Proving the ground-state spin of a seven-site cluster with nine bonds as a hopping varies

The seven sites have one orbital each, and the nine bonds are 1–2–3–4–5, 1–7, 2–4, 2–5, 2–7 and 4–6. The Hamiltonian is H = −Σ tᵢⱼhᵢⱼ + U Σ nᵢ↑nᵢ↓, where hᵢⱼ = Σσ (c†ᵢσ cⱼσ + h.c.) hops along a bond. The hopping tᵢⱼ is 0.5 on 2–3 and 2–5, and 1 on the other bonds, with U = 6.

Let H(λ) be this Hamiltonian with the hopping on 1–2 and 2–7 multiplied by λ. E(S) is the finite model's lowest energy with seven electrons and total spin S. Which spin is lowest at each point of 0.8 ≤ λ ≤ 1.2?

Lower bounds are rounded down, intervals where the spin is proved are rounded inwards, and those that contain a crossing outwards. Percentages come from the printed intervals.

Values on a grid prove nothing in between, but each E is a minimum of functions linear in λ, and so is concave. It therefore lies above the chord through any two lower bounds, between their points, and below the straight line ⟨H(λ)⟩ of any one trial state, whose slope is that state's hopping energy on the scaled bonds per unit λ. The lower bounds below come from verified Cholesky factorizations (the numbers of multiplets are 784 for S = 1/2 and 392 for S = 3/2; 1.7 s in all), and the lines from the lowest state at each point, rounded upwards.

λ | E(1/2) ≥ | line above E(1/2) | E(3/2) ≥ | line above E(3/2) | other spins ≥
0.8 | −2.2609 | −1.8443 − 0.5205λ | −2.3199 | −1.9131 − 0.5083λ | −1.5495
1 | −2.4148 | −0.7555 − 1.6591λ | −2.4327 | −1.8146 − 0.6179λ | −1.6086
1.02 | −2.4482 | −0.734 − 1.6804λ | −2.4451 | −1.804 − 0.6284λ | −1.6187
1.05 | −2.4990 | −0.7019 − 1.7114λ | −2.4842 | −0.6804 − 1.7177λ | −1.6361
1.1 | −2.5859 | −0.6487 − 1.7609λ | −2.5713 | −0.6273 − 1.7671λ | −1.6721
1.2 | −2.7666 | −0.544 − 1.8521λ | −2.7526 | −0.5228 − 1.8581λ | −1.7741

The lines above E(3/2) from λ = 0.8 and 1 meet at λ ≈ 0.89872, at a height of −2.3699. The nearest rival chord, under E(1/2), is at −2.3369 there and clears both ends too, so S = 3/2 on that whole interval. Between λ = 1 and 1.02, the chord under E(1/2) minus the line −1.8146 − 0.6179λ above E(3/2) goes from 0.0177 to −0.003342, which gives S = 3/2 from 1 up to 1.016. The points were chosen one at a time, each near the middle of a long stretch that was still open. Using every interval's chords and the lines from its two ends, they decide this much:

point added | proved | share of the range left open
0.8 and 1.2 | S = 3/2 on (0.8, 0.877); S = 1/2 on (1.182, 1.2) | 76%
1 | S = 3/2 on (0.8, 1.015); S = 1/2 on (1.145, 1.2) | 33%
1.1 | S = 3/2 on (0.8, 1.016); S = 1/2 on (1.062, 1.2) | 12%
1.05 | S = 3/2 on (0.8, 1.016); S = 1/2 on (1.029, 1.2) | 3.3%
1.02 | S = 3/2 on (0.8, 1.01689); S = 1/2 on (1.01726, 1.2) | 0.093%

The quartet and the doublet cross somewhere in 1.01689 ≤ λ ≤ 1.01726. At λ = 1.02 their lines' slopes are −0.6284 and −1.6804, so raising λ favours the doublet.